Exactly solvable pieces for the SU(5) Heisenberg model on the doubled face-centred cubic lattice, J = (1, 1)

SU(5) spins, each with five colours, sit on the infinite doubled face-centred cubic lattice (two copies, or layers, joined site by site). Its 3D cell has two sites (A1, A2), and A1(1,0,0) is A1 shifted by (1,0,0) cells. Each cell's 13 bonds form two symmetry classes:
class 1, J₁ = 1: A1–A1(1,0,0), A1–A1(0,1,0), A1–A1(0,0,1), A1–A1(1,−1,0), A1–A1(1,0,1), A1–A1(0,1,1), A2–A2(1,0,0), A2–A2(0,1,0), A2–A2(0,0,1), A2–A2(1,−1,0), A2–A2(1,0,1), A2–A2(0,1,1) (in a layer, making separate nets)
class 2, J₂ = 1: A1–A2 (rungs, making dimers)
H = Σ J Pᵢⱼ counts each bond once, and Pᵢⱼ swaps two sites' colours. Bound the ground-state energy per site, e.

Decimal bounds are rounded outwards (lower ones down, upper ones up). Gaps and percentages come from the printed numbers.

Let pₖ be the mean of ⟨P⟩ over class k. The classes have 6 and 1/2 bonds per site, so e = 6p₁ + (1/2)p₂. An operator inequality on a small piece, averaged over its symmetry copies, constrains p₁ and p₂ in any state. Minimizing e under such constraints gives a lower bound. A piece's sites are numbered as listed. The sum C of all swaps within a set equals Σ (column − row) over the boxes of its Young diagram, which has at most five rows, and subsets' diagrams combine by the Littlewood–Richardson rule. Diagrams are given by row lengths, in the order of the C terms.

Single bonds allow −1 ≤ p₁, p₂ ≤ 1, so e ≥ −13/2, with the optimum p = (−1, −1).

Stars.
(a) On the 13-arm star {A1, A2, A1(1,0,0), A1(−1,0,0), A1(0,1,0), A1(0,−1,0), A1(0,0,1), A1(0,0,−1), A1(1,−1,0), A1(−1,1,0), A1(1,0,1), A1(−1,0,−1), A1(0,1,1), A1(0,−1,−1)}, the sum of the 13 swaps = C(1…14) − C(2…14) has minimum −4, at [4,3³,1] [4,3³] (C = −7, −3), [4,4,3,2,1] [4,4,3,2] (C = −4, 0), [4³,1,1] [4³,1] (C = −1, 3) and others, and next −3. Its twelve class-1 and one class-2 bonds give 12p₁ + p₂ ≥ −4, which the last optimum's −13 violates.
By (a), e = (1/2)(12p₁ + p₂) ≥ −2, now at p = (−1/3, 0).

Simplices gain nothing, as p = (−1/3, 0) still satisfies the one inequality kept for these pieces: 3p₁ ≥ −3, from equal weights on the triangle {A1, A1(1,0,0), A1(0,0,−1)}.

Complete multipartite pieces.
(b) On the octahedron {A1, A1(1,1,1), A1(1,0,0), A1(0,1,1), A1(0,1,0), A1(1,0,1)}, P₁₃+P₁₄+P₁₅+P₁₆+P₂₃+P₂₄+P₂₅+P₂₆+P₃₅+P₃₆+P₄₅+P₄₆ = C(1…6) − C(5,6) − C(3,4) − C(1,2) has minimum −8, at [2,1⁴] [2] [1,1] [1,1] (C = −9, 1, −1, −1), up to swapping like groups of sites, and next −6, for example at [2,1⁴] [1,1] [1,1] [1,1] (C = −9, −1, −1, −1). Its twelve bonds of class 1 give 12p₁ ≥ −8, which the last optimum's −4 satisfies.
They gain nothing, as p = (−1/3, 0) still satisfies both inequalities kept for these pieces. The other is 2p₁ + 2p₂ ≥ −4, from equal weights on the square {A1, A2(1,0,0), A2, A1(1,0,0)} (opposite corners first).

Pieces with weighted inner bonds.
(c) On the 6-site piece {A1, A1(1,0,0), A1(0,1,0), A1(0,0,−1), A1(1,−1,0), A1(1,0,1)}, P₁₃+P₁₄+P₁₅+P₁₆+P₂₃+P₂₄+P₂₅+P₂₆ − P₁₂ = C(1…6) − C(3…6) − 2C(1,2) has minimum −5, at [2,1⁴] [2,1,1] [1,1] (C = −9, −2, −1), [2,1⁴] [1⁴] [2] (C = −9, −6, 1), [2,2,1,1] [2,1,1] [2] (C = −5, −2, 1) and others, and next −4. Its nine bonds of class 1, counted with their weights, give 7p₁ ≥ −5, which the last optimum's −7/3 satisfies.
They gain nothing, as p = (−1/3, 0) still satisfies all 4 inequalities kept for these pieces. The others aren't listed here.

Trial states give upper bounds.
A group of n sites, antisymmetrized in n colours, has P = −1 inside. Between groups of n and m sites with s colours in common, ⟨P⟩ = s/(nm).
Colour {A1, A1(1,0,0), A1(0,1,0), A1(0,0,−1)} with 1,2,3,4, {A2} with 5, {A1(0,0,1)} with 5 and {A2(0,0,1), A2(−1,0,1), A2(0,−1,1), A2(0,0,2)} with 1,2,3,4, and repeat by (1,0,2), (1,−1,−1) and (0,2,1). Then p₁ = (12 × (−1) + 24 × 0 + 24 × 1/4)/60 = −1/10 and p₂ = (2 × 0 + 3 × 1/4)/5 = 3/20, so e ≤ −21/40 = −0.525.
Colour {A1, A1(−1,0,0), A1(0,−1,0), A1(0,0,1), A1(−1,1,0)} with 1,2,3,4,5 and {A2, A2(−1,0,0), A2(0,0,1), A2(1,0,1), A2(0,1,1)} with 1,2,3,4,5, and repeat by (1,0,2), (1,−1,−1) and (0,2,1). Then p₁ = (16 × (−1) + 44 × 1/5)/60 = −3/25 and p₂ = 1/5, so e ≤ −31/50 = −0.62.
Random colours have e = 13/10, and the second state gains 48/25 on that.

Each row keeps the pieces above it, except in the last column. Gaps run from the exact fractions above to the −31/50 of the second state, relative to that gain.
pieces added | inequalities kept for these pieces (the strongest for each left side) | e ≥ | gap | e ≥ from these and single bonds
single bonds | 4 | −6.5000 | 306% | −6.5000
stars | 4 | −2.0000 | 72% | −2.0000
simplices | 1 | −2.0000 | 72% | −6.5000
complete multipartite pieces | 2 | −2.0000 | 72% | −4.5000
pieces with weighted inner bonds | 4 | −2.0000 | 72% | −4.7858
The last column also rests on:
  for complete multipartite pieces, e = (1/2)p₂ + (1/2)(12p₁) ≥ −1/2 − 4 = −9/2
  for pieces with weighted inner bonds, e = (1/2)p₂ + (6/7)(7p₁) ≥ −1/2 − 30/7 = −67/14
Of the inequalities kept in all rows together, six aren't printed above, as no bound in the table needs them.

So −2.0000 ≤ e ≤ −0.6200. With e ≤ −31/50, single bonds and the lettered inequalities force −0.417 ≤ p₁ ≤ −0.020. Separable pairs have p₁ ≥ 0, so there are entangled bonds in class 1.

Varying J₂ alone also uses:
  12p₁ ≥ −4, from equal weights on the twelve-arm star {A1, A1(1,0,0), A1(−1,0,0), A1(0,1,0), A1(0,−1,0), A1(0,0,1), A1(0,0,−1), A1(1,−1,0), A1(−1,1,0), A1(1,0,1), A1(−1,0,−1), A1(0,1,1), A1(0,−1,−1)}
The bound is then a broken line:
J₂ | optimal p | e ≥
0 to 1 | (−1/3, 0) | −2
1 to 2 | (−1/4, −1) | −3/2 − (1/2)J₂